Enclosing the natural occupation numbers of AlN⁻

AlN⁻ has a bond of 1.71 Å, with z pointing from Al to N. Ĥ is the Coulomb Hamiltonian of 9 electrons (12 more are frozen) in 8 orbitals: 5σ² 6σ² 2π⁴ 7σ¹ of Hartree–Fock (ROHF) in aug-cc-pVDZ, and the 3 virtual combinations closest to the STO-3G space. Its rounded integrals define a finite-basis problem, not the continuum one. Energies are in mEh, with totals counted from E(ROHF) = −296.272 Eh. The spin-averaged Fock levels are 5σ −720 (84% on N), 6σ −144 (94% on Al), 2π −123 (83% on N), 7σ 45 (88% on N), 3π 463 (83% on Al) and 8σ 793 (76% on Al). Percentages are uncertified weights of orbitals on atoms and, below, of vectors in excitations i → a of the ROHF determinant (only the largest are listed).

ψ is the lowest of 616 ²A₁ states (in C₂v), and n₁ ≥ … ≥ n₈ are the eigenvalues of its spin-summed one-electron density matrix. Given sharp floors L under its energy and β under the next level, bound them from the energies E and occupations of trial states φ: configuration interaction truncated by excitation rank. Bounds are rounded outwards. Widths are taken from the printed bounds; other table entries, intermediate steps and diagnostics use unrounded values.

As an exception, sums of occupations come from their rounded bounds. The margin (±) from Weyl's inequality is rounded up.

The second ²A₁ level (64% 6σ → 7σ), rounded down, is β = 43. A verified Cholesky factorization of Ĥ − β plus a rank-one term proves that only ψ lies below it (this step needs the whole matrix, and is not timed below). A converged Temple bound gives L ≈ −63.2094. By Eckart, the angle between φ and ψ has sin²θ ≤ (E − L)/(β − L). Half of any orbital's occupation is a probability, sin²α, and no measurement separates two states by more than their angle, so α moves by at most θ. By min–max this holds for each n_k.

CISDT lies 1.8923 above L, so θ ≤ arcsin √(1.8923/106.209) ≈ 0.1339. Its n₆ = 0.0487 has α = 0.1567, so ψ's lies between 2 sin²(0.1567 − θ) and 2 sin²(0.1567 + θ), in [0.001, 0.165]. Its n₄ = 1.9589 has α = 1.4270, so ψ's lies between 2 sin²(1.4270 − θ) and 2 sin²(1.4270 + θ), in [1.849, 2]. Weyl's inequality with the trace distance gives only n₆ = 0.0487 ± 0.267, which does not even prove it positive. The last column divides by the uncertified true n₆ = 0.0532.
φ | dimension | ms to find φ | E − L | θ ≤ | true θ (uncertified) | n₄ of φ | of ψ | n₆ of φ | of ψ | width/n₆
ROHF | 1 | <0.1 | 63.2 | 0.882 | 0.36 | 2 | [0.809, 2] | 0 | [0, 1.191] | 22
CIS | 12 | 0.6 | 60.3 | 0.854 | 0.34 | 1.9972 | [0.789, 2] | 0.0028 | [0, 1.210] | 23
CISD | 79 | 1 | 6.49 | 0.250 | 0.092 | 1.9649 | [1.721, 2] | 0.0390 | [0, 0.289] | 5.4
CISDT | 258 | 10 | 1.89 | 0.134 | 0.043 | 1.9589 | [1.849, 2] | 0.0487 | [0.001, 0.165] | 3.1
CISDTQ | 478 | 29 | 0.208 | 0.0443 | 0.010 | 1.9534 | [1.922, 1.977] | 0.0524 | [0.027, 0.085] | 1.1
CISDTQ5 | 588 | 34 | 0.00904 | 0.00923 | 0.0016 | 1.9529 | [1.947, 1.959] | 0.0532 | [0.047, 0.060] | 0.24
CISDTQ56 | 614 | 39 | 0.000520 | 0.00222 | 0.00034 | 1.9529 | [1.9515, 1.9543] | 0.0532 | [0.0517, 0.0547] | 0.056

With CISDTQ56's θ ≤ 0.00222:
occupation | φ's natural orbital | in φ | α | in ψ
n₁ | 100% 5σ | 1.9928 | 1.5108 | [1.9922, 1.9934]
n₂, n₃ | 100% 2π | 1.9552 | 1.4205 | [1.9538, 1.9565]
n₄ | 95% 6σ | 1.9529 | 1.4167 | [1.9515, 1.9543]
n₅ | 95% 7σ | 1.0187 | 0.7948 | [1.0142, 1.0232]
n₆, n₇ | 100% 3π | 0.0532 | 0.1638 | [0.0517, 0.0547]
n₈ | 100% 8σ | 0.0189 | 0.0974 | [0.0180, 0.0198]

The weak occupations, from n₆ on, add up to [0.1214, 0.1292], while 9 less the others gives [0.116, 0.135]. Between 0.02 and 1.98, a common rule for choosing active orbitals, lie n₂ to n₇, and provably no others. Lowering L by 0.1 would widen n₆ to [0.035, 0.075], by 1 to [0.008, 0.133] and by 10 to [0, 0.397].

Varying Al–N, with new orbitals, CISDTQ56 gives:
Al–N | E − L | β − L | θ ≤ | n₄ of φ | of ψ | n₆ of φ | of ψ
1.50 Å | 0.000472 | 105 | 0.00213 | 1.9606 (6σ) | [1.9593, 1.9618] | 0.0448 (3π) | [0.0435, 0.0461]
1.71 Å | 0.000520 | 106 | 0.00222 | 1.9529 (6σ) | [1.9515, 1.9543] | 0.0532 (3π) | [0.0517, 0.0547]
2.00 Å | 0.000280 | 112 | 0.00158 | 1.9476 (2π) | [1.9465, 1.9486] | 0.0636 (3π) | [0.0624, 0.0647]
2.30 Å | 8.51×10⁻⁵ | 117 | 0.000853 | 1.9377 (2π) | [1.9371, 1.9384] | 0.0763 (3π) | [0.0756, 0.0770]

So n₆ rises at each step from 1.50 Å to 2.30 Å.